Choosing moments to bound the energy of a seven-site cluster with 15 bonds in the extended Hubbard model

The seven sites have one orbital each, and the 15 bonds are 1–2–3–4–5–6, 1–6, 1–7, 2–5, 2–6, 2–7, 3–6, 3–7, 4–6, 4–7 and 5–7. The Hamiltonian is H = −t Σ hᵢⱼ + U Σ nᵢ↑nᵢ↓ + V Σ (nᵢ − 1)(nⱼ − 1), where hᵢⱼ = Σσ (c†ᵢσ cⱼσ + h.c.) hops along a bond. Here t = 1, U = 4 and V = 2 on the bonds, so energies are in units of t.

E₀ is the lowest energy of this finite lattice model with five electrons. Which of nine families of constraints raise a lower bound on it most?

Bounds are rounded outwards (lower ones down, upper ones up), and in the table of candidates, shares between 1.5% and 2% are rounded down. Unless stated otherwise, gaps and percentages come from the printed numbers.

The one-electron levels are −4.366, −0.670, 0 (twice), 0.550, 2 and 2.487, so five free electrons leave an open shell, with one in the two orbitals at 0, at a total of −10.07. With the interaction, the best determinant found gives E₀ ≤ −8.902, and a Lanczos vector of spin 1/2 over 735 determinants gives E₀ ≤ −9.097. Their difference, 0.195, serves as the correlation energy.

A ground state chosen with total Sᶻ = ½ makes the matrix ⟨A†B⟩ positive semidefinite for A, B in any list of operators, and has ⟨A†(Σnᵢ − 5)⟩ = ⟨A†(Sᶻ − ½)⟩ = 0, so the least ⟨H⟩ under these conditions is a lower bound. The first list has 1, cᵢσ, nᵢ, nᵢ↑nᵢ↓, cᵢ↑cᵢ↓, the spins Sᵢ and their adjoints. Averaging over the four permutations of the sites that preserve H leaves 165 unknown moments, and the bound is −12.457. No state has the optimal moments found. They make site 6 empty, single and double with probabilities p₀ = 0.319, p₁ = 0.007 and p₂ = 0.674, for which Cauchy–Schwarz limits √(⟨h₁₆⟩² + ⟨h₂₆⟩² + ⟨h₃₆⟩² + ⟨h₄₆⟩² + ⟨h₅₆⟩²) to √(8p₁)(√p₀ + √p₂) = 0.33, yet they have √(0.423² + 0.711² + 0.626² + 0.620² + 0.626²) = 1.36.

At site 1 the equations of motion are
  [c₁↑, H] = −c₂↑ − c₆↑ − c₇↑ + 4n₁↓c₁↑ + φc₁↑,
  [n₁↓c₁↑, H] = 4n₁↓c₁↑ + φn₁↓c₁↑ − (n₁↓c₂↑ − S⁻₁c₂↓ + c†₂↓c₁↑c₁↓) − (n₁↓c₆↑ − S⁻₁c₆↓ + c†₆↓c₁↑c₁↓) − (n₁↓c₇↑ − S⁻₁c₇↓ + c†₇↓c₁↑c₁↓),
where φ = 2(n₂ − 1) + 2(n₆ − 1) + 2(n₇ − 1) is the potential of the other sites.
They suggest some of these nine candidates, each taken together with adjoints, spin-rotated images and i ↔ j:
- Hubbard operators: nᵢ↓cᵢ↑ on the 7 sites
- bond hops: c†ᵢσ cⱼσ′ on the 15 bonds
- spin-dressed electrons: Sᶻᵢcⱼ↑ + S⁻ᵢcⱼ↓ on the 15 bonds
- pair-dressed holes: c†ⱼ↓cᵢ↑cᵢ↓ on the 15 bonds
- assisted hops: Σσ (nᵢ,−σ − ½)c†ᵢσ cⱼσ on the 15 bonds
- spin-dressed Hubbard operators: Sᶻᵢ(nⱼ↓ − ½)cⱼ↑ + S⁻ᵢ(nⱼ↑ − ½)cⱼ↓ on the 15 bonds
- distant charge dressings: nᵢcₖ↑ on the 6 pairs i, k two bonds apart
- distant pair dressings: c†ₖ↓cᵢ↑cᵢ↓ on the 6 pairs i, k two bonds apart
- two-site density matrices: ρ ⪰ 0 on the 15 bonds

Each round tries every candidate left. The table gives the share of the remaining gap that it closes, and the best is kept. A row ends when its family is kept. We stop after six rounds. Figures for sets whose bounds aren't printed use unrounded values.

candidate | round 1 | round 2 | round 3 | round 4 | round 5 | round 6
Hubbard operators | 17% | 4% | 56%
bond hops | 75%
spin-dressed electrons | 5% | 7% | 11% | 20%
pair-dressed holes | 0.2% | 3% | 8% | 15% | 20%
assisted hops | 13% | 9% | 19% | 15% | 13% | 13%
spin-dressed Hubbard operators | 1.6% | 0% | 0.3% | 4% | 7% | 7%
distant charge dressings | 60% | 27%
distant pair dressings | 11% | <0.1% | 20% | 17% | 19% | 30%
two-site density matrices | 16% | 7% | 4% | 15% | 15% | 18%

round | added | moments | largest block | seconds for the kept set | E₀ ≥ | gap/correlation energy
1 | bond hops | 667 | 42 | 0.6 | −9.941 | 433%
2 | distant charge dressings | 760 | 42 | 0.5 | −9.712 | 315%
3 | Hubbard operators | 824 | 42 | 0.8 | −9.368 | 139%
4 | spin-dressed electrons | 1394 | 42 | 2.8 | −9.315 | 112%
5 | pair-dressed holes | 2143 | 46 | 6.6 | −9.272 | 90%
6 | distant pair dressings | 2449 | 54 | 8.3 | −9.220 | 63%

The Hubbard operators work together with the distant charge dressings: they raise the bound by 0.032 in round 2, but by 0.344 in round 3. Once the bond hops are in, the gain from distant charge dressings falls from 2.024 to 0.229. Leaving one family out of the final set multiplies its gap by 2.0 (bond hops), 4.9 (distant charge dressings), 2.6 (Hubbard operators), 1.45 (spin-dressed electrons), 1.45 (pair-dressed holes) and 1.42 (distant pair dressings).

Here are some uncertified moments of the optima found, beside the symmetry-averaged trial state's. Some spin correlations are left out.

moment | round 1 | round 2 | round 6 | trial state
⟨n₁⟩ | 0.391 | 0.296 | 0.196 | 0.114
⟨n₂⟩ | 0.808 | 0.868 | 0.909 | 0.951
⟨n₃⟩ | 0.478 | 0.358 | 0.235 | 0.159
⟨n₄⟩ | 0.628 | 0.664 | 0.607 | 0.549
⟨n₆⟩ | 1.109 | 1.229 | 1.409 | 1.534
⟨n₁↑n₁↓⟩ | 0.075 | 0.037 | 0.026 | 0.002
⟨n₂↑n₂↓⟩ | 0.107 | 0.101 | 0.117 | 0.105
⟨n₃↑n₃↓⟩ | 0.102 | 0.049 | 0.031 | 0.005
⟨n₄↑n₄↓⟩ | 0.039 | 0.031 | 0.045 | 0.029
⟨n₆↑n₆↓⟩ | 0.397 | 0.381 | 0.490 | 0.560
⟨h₁₂⟩ | 0.696 | 0.726 | 0.644 | 0.618
⟨h₁₆⟩ | 0.538 | 0.451 | 0.391 | 0.343
⟨h₂₃⟩ | 0.478 | 0.421 | 0.396 | 0.364
⟨h₂₆⟩ | 0.601 | 0.625 | 0.602 | 0.592
⟨h₃₄⟩ | 0.615 | 0.567 | 0.480 | 0.440
⟨S₁·S₂⟩ | – | – | −0.040 | −0.031
⟨S₁·S₆⟩ | – | – | −0.014 | −0.010
⟨S₂·S₃⟩ | – | – | −0.019 | −0.015
⟨S₂·S₆⟩ | – | – | −0.060 | −0.046

The mean occupations per one-electron orbital, each rounded on its own, are:

level | round 1 | round 2 | round 6 | trial state
−4.366 | 1.981 | 1.945 | 1.906 | 1.893
−0.670 | 0.876 | 0.829 | 0.683 | 0.590
0.000 | 0.861 | 0.879 | 0.914 | 0.980
0.550 | 0.348 | 0.342 | 0.347 | 0.356
2.000 | 0.052 | 0.064 | 0.122 | 0.090
2.487 | 0.020 | 0.061 | 0.114 | 0.111

With the multipliers checked in interval arithmetic, the families kept give −9.220 ≤ E₀ ≤ −9.097. For other values of V, here is the bracket with the first list and Hubbard operators, and the share of it that one more family closes.

V | 0 | 0.5 | 1 | 4
E₀ ≤ | −7.760 | −7.589 | −7.532 | −18.208
E₀ ≥ | −8.777 | −9.137 | −9.594 | −21.181
bond hops | 7% | 28% | 38% | 82%
spin-dressed electrons | 58% | 31% | 14% | 6%
pair-dressed holes | 8% | 5% | 2% | 5%
assisted hops | 0.1% | 10% | 11% | 13%
spin-dressed Hubbard operators | 10% | 5% | 2% | 2%
distant charge dressings | 18% | 57% | 70% | 78%
distant pair dressings | 24% | 31% | 23% | 45%
two-site density matrices | 11% | 21% | 16% | 17%